Ground-state bootstrap of a double well coupled to a harmonic mode

On the whole of ℝ², with ħ = 1, H = ½(p_x² + p_y²) + V and
  V = 0.25(x² − 1)² + (y − x²)².
Bound the ground energy E₀ on both sides.

Bounds, including derived ones, are rounded outwards (lower ones down, upper ones up). Widths and growth factors come from the printed numbers, and keep two significant digits.

Expanded, V = 1.25x⁴ − 2x²y − 0.5x² + y² + 0.25. The ground state is invariant under x → −x. The partial derivatives of V are
  V_x = 5x³ − 4xy − x
  V_y = −2x² + 2y
Stationarity, ⟨[H, O]⟩ = 0, gives
  O = xp_x: ⟨p_x²⟩ = 5⟨x⁴⟩ − 4⟨x²y⟩ − ⟨x²⟩
  O = yp_y: ⟨p_y²⟩ = −2⟨x²y⟩ + 2⟨y²⟩
  O = p_y: −2⟨x²⟩ + 2⟨y⟩ = 0
So E₀ = ⟨ε⟩, with ε = 3.75x⁴ − 5x²y − x² + 2y² + 0.25.

Every state has ⟨O†O⟩ ≥ 0, and the ground state also has ⟨O†[H, O]⟩ ≥ 0, as O cannot lower its energy. For O = ∂_x + W, with a polynomial W, these are ⟨P⟩ ≥ 0 and ⟨N⟩ ≥ 0, where
  P = xV_x + W² − W_x, N = ½V_xx − 2WV_x + 0.5|∇W|², and likewise in the other variables.

From below:
  O = ∂_x + 0.4x: P₁ = 5x⁴ − 4x²y − 0.84x² − 0.4
  O = ∂_y + 1.4y − 1.4x²: P₂ = 1.96x⁴ − 5.92x²y + 3.96y² − 1.4
  ε − 0.5P₁ − 0.5P₂ = 0.27x⁴ − 0.04x²y − 0.58x² + 0.02y² + 1.15
This equals 0.8 + vᵀGv, where the positive pivots of G's Gaussian elimination show that it is a sum of squares:
  v = (y, x², 1), G = [0.02, −0.02, 0; −0.02, 0.27, −0.29; 0, −0.29, 0.35], pivots ≈ 0.020, 0.25, 0.014
Hence E₀ ≥ 0.8.

From above:
  O = ∂_x + 4.9x: N₃ = −49x⁴ + 39.2x²y + 17.3x² − 2y + 11.505
  O = ∂_y + 1.4y + 0.1x²: N₄ = 0.4x⁴ + 5.2x²y + 0.02x² − 5.6y² + 1.98
  −ε − 0.083N₃ − 0.37N₄ − 0.02V_y = 0.169x⁴ − 0.1776x²y − 0.4033x² + 0.072y² + 0.126y − 1.937515
This equals −2.3 + vᵀGv:
  v = (y, x², 1), G = [0.072, −0.0888, 0.063; −0.0888, 0.169, −0.20165; 0.063, −0.20165, 0.362485], pivots ≈ 0.072, 0.059, 0.049
Hence E₀ ≤ 2.3.

Give weight 1 to x and weight 2 to y and each momentum. Both conditions, for all O up to a total weight, and stationarity, for products of two such O, form a semidefinite program in the moments. Its least and greatest ⟨H⟩ bound E₀, and its duals are checked exactly. The width between the bounds is relative to the zero-point energy, E₀ − min V ≈ 1.36.

constraints | free moments | lower | upper | width | seconds
⟨V⟩ with position moments only | 5 | 0 | none | — | 0.02
weight 2, without ⟨O†[H, O]⟩ ≥ 0 | 4 | 0.82 | none | — | 0.02
weight 2 (6 operators) | 4 | 0.82 | 2.20 | 1.0 | 0.04
weight 3 (10 operators) | 8 | 1.3510 | 1.47 | 0.088 | 0.05
weight 4 (20 operators) | 13 | 1.35823 | 1.35919 | 7.1×10⁻⁴ | 0.1
weight 5 (30 operators) | 22 | 1.3583983 | 1.358422 | 1.7×10⁻⁵ | 0.2
weight 6 (50 operators) | 29 | 1.35840352 | 1.35840366 | 1.0×10⁻⁷ | 0.6

Trial states give E₀ ≤ 1.430 (Hartree product) and E₀ ≤ 1.35840362 (44 oscillator states a variable). The bootstrap's upper bound passes the first at weight 4.

With constraints left out at weight 4, each bound's distance from the opposite end of the best interval, [1.35840352, 1.35840362], grows by the factor in brackets:

restriction | lower | upper
no product of two momenta | 1.3569 (×8.7) | 1.3615 (×3.9)
no O above weight 2 mixes variables | 1.323 (×200) | 1.52 (×210)
⟨O†O⟩ only to weight 3 | 1.3556 (×16) | 1.3661 (×9.8)
no O of weight 4 acts on x | 1.3514 (×40) | 1.450 (×120)
no O of weight 4 acts on y | 1.3561 (×13) | 1.382 (×30)

The same constraints bound other means. The further columns are uncertified.

mean of | certified at weight 4 | a loose optimum at weight 2, without ⟨O†[H, O]⟩ ≥ 0 | Hartree product state
y | [0.4269, 0.4285] | 1.18 | 0.36
x² | [0.4269, 0.4285] | 1.18 | 0.36
y² | [0.60361, 0.60450] | 1.75 | 0.48
x²y² | [0.3839, 0.3857] | not fixed | 0.18
x⁴ | [0.4605, 0.4617] | 1.39 | 0.33
p_x² | [0.7564, 0.7581] | 0.21 | 0.75

The covariance of x² and y² is in [0.1248, 0.1281], so they are correlated. O = x + 0.6xy − 0.15x³ has zero mean, ⟨O[H, O]⟩ ≤ 0.7212 and ⟨O²⟩ ≥ 0.711, so E₁ − E₀ ≤ 1.015 (diagonalization gives 0.986). The harmonic approximation min V + ½Σω, with min V ≈ 0 and ω ≈ 0.59, 3.41, gives 2, which is provably too high.